Effective mass along ∇x from the ground state's density, in a body-centred cubic lattice with space group Im3̄m

In the infinite continuum, H = −∇² + (∇²√ρ)/√ρ has ground state √ρ, where

ρ = 1 + 0.25 C₁ − 0.25 C₂
C₁ = cos(x + y) + cos(x − y) + cyclic
C₂ = cos 3x cos y + cos 3x cos z + cyclic

For small k along ∇x the lowest band is φ|k|². Bound φ = m/m*, which is also a mean-field condensate's superfluid fraction at this density. “+ cyclic” adds the two images, under x → y → z → x, of all the terms before it in its sum.

Bounds are rounded outwards (lower ones down, upper ones up). Percentages come from the printed numbers.

For periodic u, the state √ρ exp(iκ(x + u)) has energy κ²J, where J = ⟨ρ|∇(x + u)|²⟩ is a mean over the cell. The best u is exact to order κ², so φ = min J. Subdividing the cell proves 0.23 ≤ ρ ≤ 2.51, so φ ≥ 0.23. By Cauchy–Schwarz, any conserved current also gives a lower bound. A uniform one gives φ ≥ 1/⟨1/ρ⟩ ≥ 0.78, and straight streamlines (Leggett) the mean of each line's harmonic mean, φ ≥ 0.83. At fixed x, ρ averages to 1, so no u(x) improves on φ ≤ 1.

Any u has a residual r = ∇·ρ∇(x + u), and correcting it would lower J by exactly ⟨r (−∇·ρ∇)⁻¹ r⟩. Replacing ρ there by its extremes puts the minimum between J − R/0.23 and J − R/2.51, where R = ⟨r (−∇²)⁻¹ r⟩. These 27 waves are needed, with −∇²f = tf:

wave | t | mean square
f₁ = sin x cos y + sin x cos z | 2 | 1/2
f₂ = sin 3x cos y + sin 3x cos z | 10 | 1/2
f₃ = sin x cos 3y + sin x cos 3z | 10 | 1/2
f₄ = sin 2x | 4 | 1/2
f₅ = sin 2x cos y cos z | 6 | 1/8
f₆ = sin x cos 2y cos z + sin x cos y cos 2z | 6 | 1/4
f₇ = sin 2x cos 2y + sin 2x cos 2z | 8 | 1/2
f₈ = sin 3x cos 2y cos z + sin 3x cos y cos 2z | 14 | 1/4
f₉ = sin 2x cos 3y cos z + sin 2x cos y cos 3z | 14 | 1/4
f₁₀ = sin x cos 3y cos 2z + sin x cos 2y cos 3z | 14 | 1/4
f₁₁ = sin 4x | 16 | 1/2
f₁₂ = sin 4x cos y cos z | 18 | 1/8
f₁₃ = sin 3x cos 3y + sin 3x cos 3z | 18 | 1/2
f₁₄ = sin x cos 4y cos z + sin x cos y cos 4z | 18 | 1/4
f₁₅ = sin 4x cos 2y + sin 4x cos 2z | 20 | 1/2
f₁₆ = sin 2x cos 4y + sin 2x cos 4z | 20 | 1/2
f₁₇ = sin 3x cos 3y cos 2z + sin 3x cos 2y cos 3z | 22 | 1/4
f₁₈ = sin 2x cos 3y cos 3z | 22 | 1/8
f₁₉ = sin 4x cos 3y cos z + sin 4x cos y cos 3z | 26 | 1/4
f₂₀ = sin 3x cos 4y cos z + sin 3x cos y cos 4z | 26 | 1/4
f₂₁ = sin x cos 4y cos 3z + sin x cos 3y cos 4z | 26 | 1/4
f₂₂ = sin 4x cos 4y + sin 4x cos 4z | 32 | 1/2
f₂₃ = sin 6x | 36 | 1/2
f₂₄ = sin 6x cos y cos z | 38 | 1/8
f₂₅ = sin x cos 6y cos z + sin x cos y cos 6z | 38 | 1/4
f₂₆ = sin 6x cos 2y + sin 6x cos 2z | 40 | 1/2
f₂₇ = sin 2x cos 6y + sin 2x cos 6z | 40 | 1/2

∇x·∇C₁ = −2 f₁ and ∇x·∇C₂ = −3 f₂ − f₃. So u = 0 has r = −0.5 f₁ + 0.75 f₂ + 0.25 f₃ and R = 0.5²×(1/2)/2 + 0.75²×(1/2)/10 + 0.25²×(1/2)/10 ≈ 0.09375, giving 0.592 ≤ φ ≤ 0.963, which gains nothing from below. Next vary u in f₁, f₂ and f₃.

−∇·(C₁∇f₁) = f₁ + 2 f₄ + 6 f₅ + 3 f₆ + 2 f₇
−∇·(C₂∇f₁) = (1/2) f₃ + f₄ + f₅ − (1/2) f₆ + (3/2) f₉ + (3/2) f₁₀ + 2 f₁₁ + 5 f₁₂ + (5/2) f₁₄ + (3/2) f₁₅ + (3/2) f₁₆
−∇·(C₁∇f₂) = 9 f₂ + 6 f₄ + 14 f₅ + 4 f₇ + 11 f₈ + 12 f₁₁ + 26 f₁₂ + 7 f₁₅
−∇·(C₂∇f₂) = f₇ + (7/2) f₈ + (7/2) f₉ + (9/2) f₁₃ + (5/2) f₁₅ + (5/2) f₁₆ + (11/2) f₁₇ + (13/2) f₁₉ + (13/2) f₂₀ + 4 f₂₂ + 9 f₂₃ + 19 f₂₄ + 5 f₂₆
−∇·(C₁∇f₃) = 7 f₆ + 4 f₇ + 11 f₉ + 13 f₁₄ + 7 f₁₆
−∇·(C₂∇f₃) = (1/2) f₁ + f₄ − f₇ − (7/2) f₉ + (7/2) f₁₀ + (5/2) f₁₅ − (5/2) f₁₆ + 11 f₁₈ + (13/2) f₁₉ + (13/2) f₂₁ + 4 f₂₂ + (19/2) f₂₅ + 5 f₂₇

With coefficients c₁, c₂ and c₃, J = 1 + 0.5 c₁ − 0.75 c₂ − 0.25 c₃ + 1.125 c₁² − 0.125 c₁c₃ + 6.125 c₂² + 5 c₃². Near its minimum, u = −0.22 f₁ + 0.06 f₂ + 0.02 f₃ has J ≈ 0.9191 and
r = −0.0025 f₁ + 0.015 f₂ + 0.0225 f₃ − 0.03 f₄ + 0.065 f₅ + 0.1575 f₆ + 0.04 f₇ − 0.1125 f₈ − 0.1025 f₉ − 0.065 f₁₀ − 0.29 f₁₁ − 0.665 f₁₂ + 0.0675 f₁₃ − 0.2025 f₁₄ − 0.1375 f₁₅ − 0.0925 f₁₆ + 0.0825 f₁₇ + 0.055 f₁₈ + 0.13 f₁₉ + 0.0975 f₂₀ + 0.0325 f₂₁ + 0.08 f₂₂ + 0.135 f₂₃ + 0.285 f₂₄ + 0.0475 f₂₅ + 0.075 f₂₆ + 0.025 f₂₇.
Then R ≈ 0.0100 (its largest parts being 31% from f₁₂, 26% from f₁₁ and 10% from f₆), so 0.875 ≤ φ ≤ 0.916. The best u has the symmetry of ∇x·∇ρ, and all such waves up to a cutoff give:

symmetrized waves in u | J ≤ | φ ≥ | φ ≤ | width/(1 − φ) | time
7 with t ≤ 10 | 0.918 | 0.878 | 0.915 | 41% | 4 ms
17 with t ≤ 20 | 0.9112 | 0.9013 | 0.9103 | 9.9% | 4 ms
42 with t ≤ 38 | 0.9098 | 0.9071 | 0.9096 | 2.7% | 5 ms
94 with t ≤ 70 | 0.90915 | 0.90895 | 0.90913 | 0.20% | 7 ms
209 with t ≤ 122 | 0.909091 | 0.909058 | 0.909088 | 0.033% | 13 ms
462 with t ≤ 214 | 0.9090822 | 0.9090800 | 0.9090820 | 0.0022% | 31 ms

So 1.1000107 ≤ m*/m ≤ 1.1000133. Second order in ρ − 1 gives 1 − 0.09375, which is provably too low, by about 3.1% of 1 − φ.

Changing the modulation gives:

ρ | second order | certified φ
1 + 0.125 C₁ − 0.125 C₂ | 0.9766 | [0.9775, 0.9776]
1 − 0.125 C₁ + 0.125 C₂ | 0.9766 | [0.9730, 0.9731]
1 + 0.25 C₁ | 0.9375 | [0.9393, 0.9394]